Three quarks of masses 2, 3 and 8 with a Coulomb strength of 0.1

In the 3D continuum (ħ = 1), with no exchange symmetry imposed, H = p₁²/4 + p₂²/6 + p₃²/16 + Σ (rᵢⱼ − 1/(10rᵢⱼ)). Bound the lowest energy E at zero total momentum.

Final and intermediate bounds are rounded outwards (lower ones down, upper ones up), with their coefficients rounded in the safe direction. Gaps come from the printed numbers.

1. Sharing the kinetic energy. Each of these momenta is conjugate to its pair's separation, and is squared using p₁ + p₂ + p₃ = 0:
k₁₂ = 0.57p₁ − 0.43p₂, k₁₂² = 0.57p₁² + 0.43p₂² − 0.2451p₃²
k₁₃ = 2p₁/3 − p₃/3, k₁₃² = 2p₁²/3 − 2p₂²/9 + p₃²/3
k₂₃ = 2p₂/3 − p₃/3, k₂₃² = −2p₁²/9 + 2p₂²/3 + p₃²/3
The kinetic energy is at least 0.251k₁₂² + 0.213k₁₃² + 0.159k₂₃², term by term:
p₁²: 0.57·0.251 + (2/3)·0.213 − (2/9)·0.159 ≤ 1/4
p₂²: 0.43·0.251 − (2/9)·0.213 + (2/3)·0.159 ≤ 1/6
p₃²: −0.2451·0.251 + (1/3)·0.213 + (1/3)·0.159 ≤ 1/16

2. The pairs. H is at least the sum of three pair Hamiltonians, each its ak² plus its potential. If φu > 0 and Q = r(h − ε)(φu)/φ ≥ 0, then h ≥ ε, by Barta's inequality. The polynomial u is the series solution of Q = 0, cut off and rounded down.
As 0.251 ≥ 1/3.99, pair 12 is at least h/3.99, with h = −∇² − 0.399/r + 3.99r.
ε = 5.17, φ = exp(−3.1r): Q = −ru″ − (2 − 6.2r)u′ + (5.801 − 14.78r + 3.99r²)u.
Then u = 1 + 2.90r + 3.33r² + 1.81r³ gives Q ≥ 0.001 + 0.0429r + 0.01733r² + 6.519r³ − 13.47r⁴ + 7.221r⁵ ≥ 0, as 13.47² ≤ 4·6.519·7.221.
As 0.213 ≥ 1/4.70, pair 13 is at least h/4.70, with h = −∇² − 0.47/r + 4.70r.
ε = 5.70, φ = exp(−3.3r): Q = −ru″ − (2 − 6.6r)u′ + (6.13 − 16.59r + 4.7r²)u.
Then u = 1 + 3.06r + 3.72r² + 2.15r³ gives Q ≥ 0.01 + 0.0438r + 0.0422r² + 8.416r³ − 18.19r⁴ + 10.10r⁵ ≥ 0, as 18.19² ≤ 4·8.416·10.10.
As 0.159 ≥ 1/6.29, pair 23 is at least h/6.29, with h = −∇² − 0.629/r + 6.29r.
ε = 6.74, φ = exp(−3.6r): Q = −ru″ − (2 − 7.2r)u′ + (6.571 − 19.7r + 6.29r²)u.
Then u = 1 + 3.28r + 4.24r² + 2.54r³ gives Q ≥ 0.011 + 0.02888r + 0.1110r² + 8.657r³ − 23.37r⁴ + 15.97r⁵ ≥ 0, as 23.37² ≤ 4·8.657·15.97.
So E ≥ 5.17/3.99 + 5.70/4.70 + 6.74/6.29 ≥ 3.580.

3. A Gaussian. Take ψ = exp(−(2r₁₂² + 3r₁₃² + 4r₂₃²)/2), and read its coefficients as conductances, with Laplacian
L = [5, −2, −3; −2, 6, −4; −3, −4, 7].
With node 3 grounded, its inverse is [6, 2; 2, 5]/26.
The resistances Rᵢⱼ are 7 (12), 6 (13) and 5 (23), over 26. Each component of rᵢⱼ has the variance Rᵢⱼ/2, so ⟨r⟩ = 2√(R/π) and ⟨1/r⟩ = 2/√(πR), while ⟨pᵢ²⟩ = 3Lᵢᵢ/2. The kinetic energy is (3/4)(5/2 + 6/3 + 7/8) = 129/32, Σ⟨1/r⟩ = 2√(26/π)·(1/√7 + 1/√6 + 1/√5) ≥ 7.0966, and Σ⟨r⟩ = 2(√7 + √6 + √5)/√(26π) ≤ 1.6224.

4. The upper bound. Stretching that state by t gives ⟨H⟩ ≤ 129/(32t²) + 1.6224t − 0.70966/t. At t = 1.6, E ≤ 3.728.

Result: 3.580 ≤ E ≤ 3.728. The gap is 9.4% of the trial state's kinetic energy, (129/32)/1.6² ≈ 1.57. Exact pair levels, which guided each ε, would give 3.696, and a basis of Gaussians gives 3.707 (both uncertified).

Second case. With no exchange symmetry imposed, H = p₁²/4 + p₂²/6 + p₃²/16 + Σ (rᵢⱼ − 0.4/rᵢⱼ).

1. Sharing the kinetic energy.
k₁₂ = 0.6p₁ − 0.4p₂, k₁₂² = 0.6p₁² + 0.4p₂² − 0.24p₃²
k₁₃ = 0.7p₁ − 0.3p₃, k₁₃² = 0.7p₁² − 0.21p₂² + 0.3p₃²
k₂₃ = 2p₂/3 − p₃/3, k₂₃² = −2p₁²/9 + 2p₂²/3 + p₃²/3
The kinetic energy is at least 0.238k₁₂² + 0.207k₁₃² + 0.172k₂₃², term by term:
p₁²: 0.6·0.238 + 0.7·0.207 − (2/9)·0.172 ≤ 1/4
p₂²: 0.4·0.238 − 0.21·0.207 + (2/3)·0.172 ≤ 1/6
p₃²: −0.24·0.238 + 0.3·0.207 + (1/3)·0.172 ≤ 1/16

2. The pairs.
As 0.238 ≥ 1/4.21, pair 12 is at least h/4.21, with h = −∇² − 1.684/r + 4.21r.
ε = 3.43, φ = exp(−3.5r): Q = −ru″ − (2 − 7r)u′ + (5.316 − 15.68r + 4.21r²)u.
Then u = 1 + 2.658r + 2.842r² + 1.452r³ gives Q ≥ 0.003928r + 0.004632r² + 4.8384r³ − 10.803r⁴ + 6.1129r⁵ ≥ 0, as 10.803² ≤ 4·4.8384·6.1129.
As 0.207 ≥ 1/4.84, pair 13 is at least h/4.84, with h = −∇² − 1.936/r + 4.84r.
ε = 3.45, φ = exp(−3.7r): Q = −ru″ − (2 − 7.4r)u′ + (5.464 − 17.14r + 4.84r²)u.
Then u = 1 + 2.732r + 3.000r² + 1.567r³ gives Q ≥ 0.004448r + 0.00152r² + 5.1523r³ − 12.339r⁴ + 7.5842r⁵ ≥ 0, as 12.339² ≤ 4·5.1523·7.5842.
As 0.172 ≥ 1/5.82, pair 23 is at least h/5.82, with h = −∇² − 2.328/r + 5.82r.
ε = 3.36, φ = exp(−4r): Q = −ru″ − (2 − 8r)u′ + (5.672 − 19.36r + 5.82r²)u.
Then u = 1 + 2.83r + 3.22r² + 1.73r³ gives Q ≥ 0.012 + 0.01176r + 0.05504r² + 5.463r³ − 14.76r⁴ + 10.06r⁵ ≥ 0, as 14.76² ≤ 4·5.463·10.06.
So E ≥ 3.43/4.21 + 3.45/4.84 + 3.36/5.82 ≥ 2.104.

3. A Gaussian. As in the last case.

4. The upper bound. Stretching that state by t gives ⟨H⟩ ≤ 129/(32t²) + 1.6224t − 2.8386/t. At t = 1.37, E ≤ 2.299.

Result: 2.104 ≤ E ≤ 2.299. The gap is 9.1% of the trial state's kinetic energy, (129/32)/1.37² ≈ 2.15. Exact pair levels would give 2.169, and a basis of Gaussians gives 2.214 (both uncertified).